Ground-state bootstrap of a pair of double wells

On the whole of ℝ², with ħ = 1, H = ½(p_x² + p_y²) + V and
  V = −2(x² + y²) + (x⁴ + y⁴) + (x² − y²)².
Bound the ground energy E₀ on both sides.

Bounds, including derived ones, are rounded outwards (lower ones down, upper ones up). Widths, growth factors and percentages come from the printed numbers, and keep two significant digits.

Expanded, V = 2x⁴ − 2x²y² + 2y⁴ − 2x² − 2y². The ground state is invariant under y → −y, x → −x and (x, y) → (y, x). The partial derivatives of V are
  V_x = 8x³ − 4xy² − 4x
  V_y = −4x²y + 8y³ − 4y
Stationarity, ⟨[H, O]⟩ = 0, gives
  O = xp_x: ⟨p_x²⟩ = 8⟨x⁴⟩ − 4⟨x²y²⟩ − 4⟨x²⟩
So E₀ = ⟨ε⟩, with ε = 6x⁴ − 6x²y² + 6y⁴ − 4x² − 4y².

Every state has ⟨O†O⟩ ≥ 0, and the ground state also has ⟨O†[H, O]⟩ ≥ 0, as O cannot lower its energy. For O = ∂_x + W, with a polynomial W, these are ⟨P⟩ ≥ 0 and ⟨N⟩ ≥ 0, where
  P = xV_x + W² − W_x, N = ½V_xx − 2WV_x + 0.5|∇W|², and likewise in the other variables.

From below:
  O = ∂_x + 0.5x: P₁ = 8x⁴ − 4x²y² − 3.75x² − 0.5
  O = ∂_y + 0.5y: P₂ = −4x²y² + 8y⁴ − 3.75y² − 0.5
  ε − 0.5P₁ − 0.5P₂ = 2x⁴ − 2x²y² + 2y⁴ − 2.125x² − 2.125y² + 0.5
This equals −1.8 + vᵀGv, where the positive pivots of G's Gaussian elimination show that it is a sum of squares:
  v = (y², x², 1), G = [2, −1, −1.0625; −1, 2, −1.0625; −1.0625, −1.0625, 2.3], pivots ≈ 2.0, 1.5, 0.042
Hence E₀ ≥ −1.8.

From above:
  O = ∂_x + 3.8x: N₃ = −60.8x⁴ + 30.4x²y² + 42.4x² − 2y² + 5.22
  O = ∂_y + 3.8y: N₄ = 30.4x²y² − 60.8y⁴ − 2x² + 42.4y² + 5.22
  −ε − 0.1N₃ − 0.1N₄ = 0.08x⁴ − 0.08x²y² + 0.08y⁴ − 0.04x² − 0.04y² − 1.044
This equals −1.1 + vᵀGv:
  v = (y², x², 1), G = [0.08, −0.04, −0.02; −0.04, 0.08, −0.02; −0.02, −0.02, 0.056], pivots ≈ 0.080, 0.060, 0.036
Hence E₀ ≤ 1.1.

From below:
  O = ∂_x − 0.018x + 1.26x³ − 0.724xy²: P₅ = 1.5876x⁶ − 1.82448x⁴y² + 0.524176x²y⁴ + 7.95464x⁴ − 3.973936x²y² − 7.779676x² + 0.724y² + 0.018
  O = ∂_x − 0.054x + 1.27x³ − 0.698xy²: N₆ = −20.32x⁶ + 21.328x⁴y² − 5.584x²y⁴ + 18.28205x⁴ − 7.700972x²y² + 0.243602y⁴ + 11.36226x² − 1.962308y² − 1.998542
  O = ∂_y − 0.018y − 0.724x²y + 1.26y³: P₇ = 0.524176x⁴y² − 1.82448x²y⁴ + 1.5876y⁶ − 3.973936x²y² + 7.95464y⁴ + 0.724x² − 7.779676y² + 0.018
  O = ∂_y − 0.054y − 0.698x²y + 1.27y³: N₈ = −5.584x⁴y² + 21.328x²y⁴ − 20.32y⁶ + 0.243602x⁴ − 7.700972x²y² + 18.28205y⁴ − 1.962308x² + 11.36226y² − 1.998542
  ε − 0.64P₅ − 0.0502N₆ − 0.64P₇ − 0.0502N₈ = 0.004x⁶ + 0.04184576x⁴y² + 0.04184576x²y⁴ + 0.004y⁶ − 0.0209573304x⁴ − 0.1401843312x²y² − 0.0209573304y⁴ + 0.0437550496x² + 0.0437550496y² + 0.1776136168
This equals 0.17 + Σ vᵀGv:
  v = (x², 1), G = [0.0030426696, −0.0041224752; −0.0041224752, 0.0076136168], pivots ≈ 0.0030, 0.0020
  v = (xy², x³, x), G = [0.02944576, 0.00792288, −0.0380921656; 0.00792288, 0.004, −0.012; −0.0380921656, −0.012, 0.052], pivots ≈ 0.029, 0.0019, 0.0011
  v = (y³, x²y, y), G = [0.004, 0.0062, −0.0104786652; 0.0062, 0.026, −0.032; −0.0104786652, −0.032, 0.0437550496], pivots ≈ 0.0040, 0.016, 0.0012
Hence E₀ ≥ 0.17.

Give weight 1 to x and y and weight 2 to each momentum. Both conditions, for all O up to a total weight, and stationarity, for products of two such O, form a semidefinite program in the moments. Its least and greatest ⟨H⟩ bound E₀, and its duals are checked exactly. The width between the bounds is relative to the zero-point energy, E₀ − min V ≈ 2.29.

constraints | free moments | lower | upper | width | seconds
⟨V⟩ with position moments only | 3 | −2.0001 | none | — | 0.02
weight 2, without ⟨O†[H, O]⟩ ≥ 0 | 3 | −1.76 | none | — | 0.03
weight 2 (8 operators) | 3 | −1.76 | 1.01 | 1.2 | 0.05
weight 3 (16 operators) | 6 | 0.212 | 0.88 | 0.29 | 0.07
weight 4 (30 operators) | 10 | 0.2817 | 0.47 | 0.082 | 0.09
weight 5 (50 operators) | 15 | 0.28523 | 0.2896 | 0.0019 | 0.1
weight 6 (80 operators) | 21 | 0.2853437 | 0.285392 | 2.1×10⁻⁵ | 0.4
weight 7 (120 operators) | 29 | 0.28534613 | 0.28534661 | 2.1×10⁻⁷ | 1

Trial states give E₀ ≤ 0.317 (Hartree product) and E₀ ≤ 0.28534619 (44 oscillator states a variable). The bootstrap's upper bound passes the first at weight 5.

With constraints left out at weight 5, each bound's distance from the opposite end of the best interval, [0.28534613, 0.28534619], grows by the factor in brackets:

restriction | lower | upper
no product of two momenta | 0.2828 (×22) | 0.50 (×50)
no O above weight 2 mixes variables | 0.263 (×190) | 0.58 (×69)
⟨O†O⟩ only without momenta | 0.266 (×170) | 0.376 (×21)
⟨O†[H, O]⟩ ≥ 0 only to weight 4, stationarity kept | 0.2817 (×31) | 0.47 (×43)
⟨O†O⟩ only to weight 4 | 0.28498 (×3.2) | 0.315 (×7.0)

The same constraints bound other means. The further columns are uncertified.

mean of | certified at weight 5 | a loose optimum at weight 2, without ⟨O†[H, O]⟩ ≥ 0 | Hartree product state
x² | [0.43299, 0.43394] | 1.06 | 0.41
x²y² | [0.2241, 0.2253] | 1.12 | 0.17
x⁴ | [0.4246, 0.4259] | 1.12 | 0.39
p_x² | [0.7679, 0.7711] | 0.24 | 0.76

O = x − 0.15x³ + 0.09xy² has zero mean, ⟨O[H, O]⟩ ≤ 0.3834 and ⟨O²⟩ ≥ 0.3544, so E₁ − E₀ ≤ 1.082 (diagonalization gives 1.068). The variance of x is at least 0.432, so the dipole sum rule makes its polarizability at least 4 × 0.432² ≥ 0.746. A Gaussian with variances 0.32 and 0.32 gives E₀ ≤ 0.526, above the best upper bound by 11% of the zero-point energy.